Casimir bounds for a Heisenberg magnet in a field on a pentagon

Site i has spin sᵢ and spin vector Sᵢ (ħ = 1). Enclose the lowest eigenvalue E₀ of
  (a) H = 3S₁·S₂ + S₁·S₅ + 3S₂·S₃ + S₃·S₄ + 2S₄·S₅ − (3/2)Σᵢ Sᵢᶻ, with all spins 1/2
  (b) H = 2S₁·S₂ + 2S₁·S₅ + 2S₂·S₃ + 2S₃·S₄ + S₄·S₅ − 5Σᵢ Sᵢᶻ, with all spins 1

(a) Giving each term its own lowest eigenvalue, E₀ ≥ −45/4. Larger blocks can do better, and the addition of angular momenta solves some of them.

If the spins of two groups of sites add up to p ≥ q, the scalar product of their spin vectors is at least −q(p + 1). Two groups of sites whose spins add up to p and q have, at total spin S, a scalar product of at least [S(S+1) − p(p+1) − q(q+1)]/2. When a block's field μ equals one of its allowed values of S, S(S+1)/2 − μS is least there. Allowing single bonds to take shares of the field, write H as the sum of the left sides in
  (9/4)S₁·S₂ ≥ −(9/4)·(1/2)·(3/2) = −27/16
  (3/4)[S₁·S₂ − (S₁ + S₂)ᶻ] ≥ (3/4)[(2 − 2·(3/4))/2 − 1] = −9/16
  (1/4)S₁·S₅ ≥ −(1/4)·(1/2)·(3/2) = −3/16
  (3/4)[S₁·S₅ − (S₁ + S₅)ᶻ] ≥ −9/16
  (9/4)S₂·S₃ ≥ −27/16
  (3/4)[S₂·S₃ − (S₂ + S₃)ᶻ] ≥ −9/16
  (1/4)S₃·S₄ ≥ −3/16
  (3/4)[S₃·S₄ − (S₃ + S₄)ᶻ] ≥ −9/16
  (5/4)S₄·S₅ ≥ −(5/4)·(1/2)·(3/2) = −15/16
  (3/4)[S₄·S₅ − (S₄ + S₅)ᶻ] ≥ −9/16
The shared terms add up: 9/4 + 3/4 = 3 for S₁·S₂, S₂·S₃; −3/4 − 3/4 = −3/2 for S₁ᶻ, S₂ᶻ, S₅ᶻ, S₃ᶻ, S₄ᶻ; 1/4 + 3/4 = 1 for S₁·S₅, S₃·S₄; 5/4 + 3/4 = 2 for S₄·S₅. So E₀ ≥ −15/2 = −7.5.

Allowing stars (a site with some of its neighbours), write H as the sum of the left sides in
  (1/2)[S₁·S₂ − (S₁ + S₂)ᶻ] ≥ (1/2)[(2 − 2·(3/4))/2 − 1] = −3/8
  (1/2)[S₁·S₅ − (S₁ + S₅)ᶻ] ≥ −3/8
  (1/2)[S₂·S₃ − (S₂ + S₃)ᶻ] ≥ −3/8
  (1/2)[S₃·S₄ − (S₃ + S₄)ᶻ] ≥ −3/8
  S₄·S₅ − (S₄ + S₅)ᶻ ≥ (2 − 2·(3/4))/2 − 1 = −3/4
  (13/6)S₂·(S₁ + S₃) ≥ −(13/6)·(1/2)·2 = −13/6
  (1/3)[S₂·(S₁ + S₃) − (3/2)(S₁ + S₂ + S₃)ᶻ] ≥ (1/3)[(15/4 − 3/4 − 2)/2 − 9/4] = −7/12
  (1/2)S₄·(S₃ + S₅) ≥ −(1/2)·(1/2)·2 = −1/2
  (1/2)S₅·(S₁ + S₄) ≥ −1/2
Here 1/2 + 13/6 + 1/3 = 3 for S₁·S₂, S₂·S₃; −1/2 − 1/2 − (1/3)·(3/2) = −3/2 for S₁ᶻ, S₂ᶻ, S₃ᶻ; 1/2 + 1/2 = 1 for S₁·S₅, S₃·S₄; −1/2 − 1 = −3/2 for S₅ᶻ, S₄ᶻ; 1 + 1/2 + 1/2 = 2 for S₄·S₅. So E₀ ≥ −6.

For an upper bound, take the state with
  S₁ + S₃ (spin 1) and S₂ coupled to spin 1/2 up, with scalar product −1 and ⟨S₁ᶻ⟩ = ⟨S₃ᶻ⟩ = 1/3, ⟨S₂ᶻ⟩ = −1/6
  the singlet S₄·S₅ = −3/4
In a group of sites at its largest spin p, Sᵢ acts as sᵢ/p times the group's spin, and an inner bond gives sᵢsⱼ. The moments follow from a rule: if spins p and q are coupled to total spin S with Sᶻ = S, the first has the mean z component [S(S+1) + p(p+1) − q(q+1)]/(2S + 2). A bond between separate factors of the state gives ⟨Sᵢᶻ⟩⟨Sⱼᶻ⟩. This gives ⟨H⟩ = 3·(−1/2) + 3·(−1/2) + 2·(−3/4) − (3/2)·(1/2) = −21/4 = −5.25.

Hence −6 ≤ E₀ ≤ −5.25, a gap of 14% of the trial energy's depth below the spectrum's mean (at 0). Numerically (uncertified) E₀ ≈ −5.2995, so the lower bound has 93% of the slack.

(b) Term by term, E₀ ≥ −43.

Allowing single bonds to take shares of the field, write H as the sum of the left sides in
  (1/4)(−S₄·S₅) ≥ −1/4
  (3/2)[S₁·S₂ − (S₁ + S₂)ᶻ] ≥ (3/2)[(2 − 2·2)/2 − 1] = −3
  (1/2)[S₁·S₂ − 2(S₁ + S₂)ᶻ] ≥ (1/2)[(6 − 2·2)/2 − 4] = −3/2
  (3/2)[S₁·S₅ − (S₁ + S₅)ᶻ] ≥ −3
  (1/2)[S₁·S₅ − 2(S₁ + S₅)ᶻ] ≥ −3/2
  (3/2)[S₂·S₃ − (S₂ + S₃)ᶻ] ≥ −3
  (1/2)[S₂·S₃ − 2(S₂ + S₃)ᶻ] ≥ −3/2
  (3/2)[S₃·S₄ − (S₃ + S₄)ᶻ] ≥ −3
  (1/2)[S₃·S₄ − 2(S₃ + S₄)ᶻ] ≥ −3/2
  (5/4)[S₄·S₅ − 2(S₄ + S₅)ᶻ] ≥ (5/4)[(6 − 2·2)/2 − 4] = −15/4
Here −1/4 + 5/4 = 1 for S₄·S₅; 3/2 + 1/2 = 2 for S₁·S₂, S₁·S₅, S₂·S₃, S₃·S₄; −3/2 − (1/2)·2 − 3/2 − (1/2)·2 = −5 for S₁ᶻ, S₂ᶻ, S₃ᶻ; −3/2 − (1/2)·2 − (5/4)·2 = −5 for S₅ᶻ, S₄ᶻ. So E₀ ≥ −22.

Allowing stars, write H as the sum of the left sides in
  S₁·S₂ − (S₁ + S₂)ᶻ ≥ (2 − 2·2)/2 − 1 = −2
  S₁·S₅ − (S₁ + S₅)ᶻ ≥ −2
  (1/2)[S₁·S₅ − 2(S₁ + S₅)ᶻ] ≥ −3/2
  S₂·S₃ − (S₂ + S₃)ᶻ ≥ −2
  S₃·S₄ − (S₃ + S₄)ᶻ ≥ −2
  (1/2)[S₃·S₄ − 2(S₃ + S₄)ᶻ] ≥ −3/2
  S₄·S₅ − 2(S₄ + S₅)ᶻ ≥ (6 − 2·2)/2 − 4 = −3
  (1/2)[S₁·(S₂ + S₅) − 2(S₁ + S₂ + S₅)ᶻ] ≥ (1/2)[(6 − 2 − 6)/2 − 4] = −5/2
  (1/2)[S₂·(S₁ + S₃) − 2(S₁ + S₂ + S₃)ᶻ] ≥ −5/2
  (1/2)[S₃·(S₂ + S₄) − 2(S₂ + S₃ + S₄)ᶻ] ≥ −5/2
Here 1 + 1/2 + 1/2 = 2 for S₁·S₂, S₁·S₅, S₂·S₃, S₃·S₄; −1 − 1 − (1/2)·2 − (1/2)·2 − (1/2)·2 = −5 for S₁ᶻ, S₂ᶻ, S₃ᶻ; −1 − (1/2)·2 − 1·2 − (1/2)·2 = −5 for S₅ᶻ, S₄ᶻ. So E₀ ≥ −43/2 = −21.5.

For an upper bound, take the state with
  S₁ + S₃ (spin 2) and S₂ + S₅ (spin 2) coupled to spin 2 up, with scalar product −3 and ⟨S₁ᶻ⟩ = ⟨S₂ᶻ⟩ = ⟨S₃ᶻ⟩ = ⟨S₅ᶻ⟩ = 1/2
  S₄ᶻ = 1
This gives ⟨H⟩ = 2·(−3/4) + 2·(−3/4) + 2·(−3/4) + 2·(1/2) + 1/2 − 5·3 = −18.

Hence −21.5 ≤ E₀ ≤ −18, a gap of 19% of the trial energy's depth below the spectrum's mean (at 0). Numerically E₀ ≈ −18.8379, so the lower bound has 76% of the slack.